Effective mass along ∇x from the ground state's density, in a simple cubic lattice with space group P4̄3m

In the infinite continuum, H = −∇² + (∇²√ρ)/√ρ has ground state √ρ, where

ρ = 1 − 0.25 C₁ − 0.15 C₂
C₁ = sin x sin y sin z
C₂ = cos 2x cos y + cos 2x cos z + cyclic

For small k along ∇x the lowest band is φ|k|². Bound φ = m/m*, which is also a mean-field condensate's superfluid fraction at this density. “+ cyclic” adds the two images, under x → y → z → x, of all the terms before it in its sum.

Bounds are rounded outwards (lower ones down, upper ones up). Percentages come from the printed numbers.

For periodic u, the state √ρ exp(iκ(x + u)) has energy κ²J, where J = ⟨ρ|∇(x + u)|²⟩ is a mean over the cell. The best u is exact to order κ², so φ = min J. Subdividing the cell proves 0.09 ≤ ρ ≤ 1.91, so φ ≥ 0.09. By Cauchy–Schwarz, any conserved current also gives a lower bound. A uniform one gives φ ≥ 1/⟨1/ρ⟩ ≥ 0.94, and straight streamlines (Leggett) the mean of each line's harmonic mean, φ ≥ 0.96. At fixed x, ρ averages to 1, so no u(x) improves on φ ≤ 1.

Any u has a residual r = ∇·ρ∇(x + u), and correcting it would lower J by exactly ⟨r (−∇·ρ∇)⁻¹ r⟩. Replacing ρ there by its extremes puts the minimum between J − R/0.09 and J − R/1.91, where R = ⟨r (−∇²)⁻¹ r⟩. These 27 waves are needed, with −∇²f = tf:

wave | t | mean square
f₁ = cos x sin y sin z | 3 | 1/8
f₂ = sin 2x cos y + sin 2x cos z | 5 | 1/2
f₃ = sin x cos 2y + sin x cos 2z | 5 | 1/2
f₄ = sin x cos y + sin x cos z | 2 | 1/2
f₅ = sin y sin z | 2 | 1/4
f₆ = sin 2x | 4 | 1/2
f₇ = cos 2x sin y sin z | 6 | 1/8
f₈ = sin 2x cos y cos z | 6 | 1/8
f₉ = cos x sin 2y sin z + cos x sin y sin 2z | 6 | 1/4
f₁₀ = sin x cos 2y cos z + sin x cos y cos 2z | 6 | 1/4
f₁₁ = sin 2x cos 2y + sin 2x cos 2z | 8 | 1/2
f₁₂ = sin 3x cos y + sin 3x cos z | 10 | 1/2
f₁₃ = sin x cos 3y + sin x cos 3z | 10 | 1/2
f₁₄ = sin 3y sin z + sin y sin 3z | 10 | 1/2
f₁₅ = sin 2x cos 2y cos 2z | 12 | 1/8
f₁₆ = cos 3x sin 2y sin z + cos 3x sin y sin 2z | 14 | 1/4
f₁₇ = sin 3x cos 2y cos z + sin 3x cos y cos 2z | 14 | 1/4
f₁₈ = cos 2x sin 3y sin z + cos 2x sin y sin 3z | 14 | 1/4
f₁₉ = sin 2x cos 3y cos z + sin 2x cos y cos 3z | 14 | 1/4
f₂₀ = cos x sin 3y sin 2z + cos x sin 2y sin 3z | 14 | 1/4
f₂₁ = sin x cos 3y cos 2z + sin x cos 2y cos 3z | 14 | 1/4
f₂₂ = sin 4x | 16 | 1/2
f₂₃ = sin 4x cos y cos z | 18 | 1/8
f₂₄ = sin 3x cos 3y + sin 3x cos 3z | 18 | 1/2
f₂₅ = sin x cos 4y cos z + sin x cos y cos 4z | 18 | 1/4
f₂₆ = sin 4x cos 2y + sin 4x cos 2z | 20 | 1/2
f₂₇ = sin 2x cos 4y + sin 2x cos 4z | 20 | 1/2

∇x·∇C₁ = f₁ and ∇x·∇C₂ = −2 f₂ − f₃. So u = 0 has r = −0.25 f₁ + 0.3 f₂ + 0.15 f₃ and R = 0.25²×(1/8)/3 + 0.3²×(1/2)/5 + 0.15²×(1/2)/5 ≈ 0.01385, giving 0.846 ≤ φ ≤ 0.993, which gains nothing from below. Next vary u in f₁, f₂ and f₃.

−∇·(C₁∇f₁) = (1/4) f₆ − (1/2) f₁₁ + (3/4) f₁₅
−∇·(C₂∇f₁) = −f₇ + f₁₄ + (3/2) f₁₆ + (3/2) f₁₈ + (3/2) f₂₀
−∇·(C₁∇f₂) = f₉ − 2 f₁₆
−∇·(C₂∇f₂) = (1/4) f₄ + 3 f₈ + (3/2) f₁₀ + 2 f₁₁ + (5/4) f₁₂ + (5/4) f₁₃ + 6 f₁₅ + (7/2) f₁₇ + (7/2) f₁₉ + 4 f₂₂ + 9 f₂₃ + (9/4) f₂₄ + (5/2) f₂₆
−∇·(C₁∇f₃) = −f₅ + 2 f₇ + (3/2) f₁₄ − 2 f₁₈
−∇·(C₂∇f₃) = (1/4) f₄ + f₆ + (5/4) f₁₂ − (5/4) f₁₃ + 6 f₁₅ + (7/2) f₁₇ + (7/2) f₂₁ + (9/4) f₂₄ + (9/2) f₂₅ + (5/2) f₂₇

With coefficients c₁, c₂ and c₃, J = 1 + 0.0625 c₁ − 0.3 c₂ − 0.15 c₃ + 0.375 c₁² + 2.5 c₂² + 2.5 c₃². Near its minimum, u = −0.083 f₁ + 0.06 f₂ + 0.03 f₃ has J ≈ 0.98615 and
r = −0.001 f₁ + 0.003375 f₄ − 0.0075 f₅ − 0.0006875 f₆ + 0.02745 f₇ + 0.027 f₈ + 0.015 f₉ + 0.0135 f₁₀ + 0.028375 f₁₁ + 0.016875 f₁₂ + 0.005625 f₁₃ − 0.0012 f₁₄ + 0.0654375 f₁₅ − 0.048675 f₁₆ + 0.04725 f₁₇ − 0.033675 f₁₈ + 0.0315 f₁₉ − 0.018675 f₂₀ + 0.01575 f₂₁ + 0.036 f₂₂ + 0.081 f₂₃ + 0.030375 f₂₄ + 0.02025 f₂₅ + 0.0225 f₂₆ + 0.01125 f₂₇.
Then R ≈ 0.000433 (its largest parts being 12% from f₁₁, 11% from f₂₃ and 10% from f₁₅), so 0.9813 ≤ φ ≤ 0.9860. The best u has the symmetry of ∇x·∇ρ, and all such waves up to a cutoff give:

symmetrized waves in u | J ≤ | φ ≥ | φ ≤ | width/(1 − φ) | time
9 with t ≤ 5 | 0.9862 | 0.9814 | 0.9860 | 32% | 1 ms
20 with t ≤ 9 | 0.9861 | 0.9823 | 0.9859 | 25% | 1 ms
46 with t ≤ 17 | 0.9858 | 0.9844 | 0.9858 | 9.7% | 2 ms
107 with t ≤ 30 | 0.98565 | 0.98551 | 0.98564 | 0.90% | 2 ms
247 with t ≤ 54 | 0.985624 | 0.985607 | 0.985623 | 0.11% | 5 ms
534 with t ≤ 94 | 0.9856210 | 0.9856188 | 0.9856209 | 0.015% | 16 ms

So 1.0145888 ≤ m*/m ≤ 1.0145911. Second order in ρ − 1 gives 1 − 0.01385, which is provably too high, by about 3.7% of 1 − φ.

Changing the modulation gives:

ρ | second order | certified φ
1 − 0.125 C₁ − 0.075 C₂ | 0.9965 | [0.9965, 0.9966]
1 − 0.15 C₂ | 0.9888 | [0.9883, 0.9884]
1 − 0.25 C₁ | 0.9974 | [0.9973, 0.9974]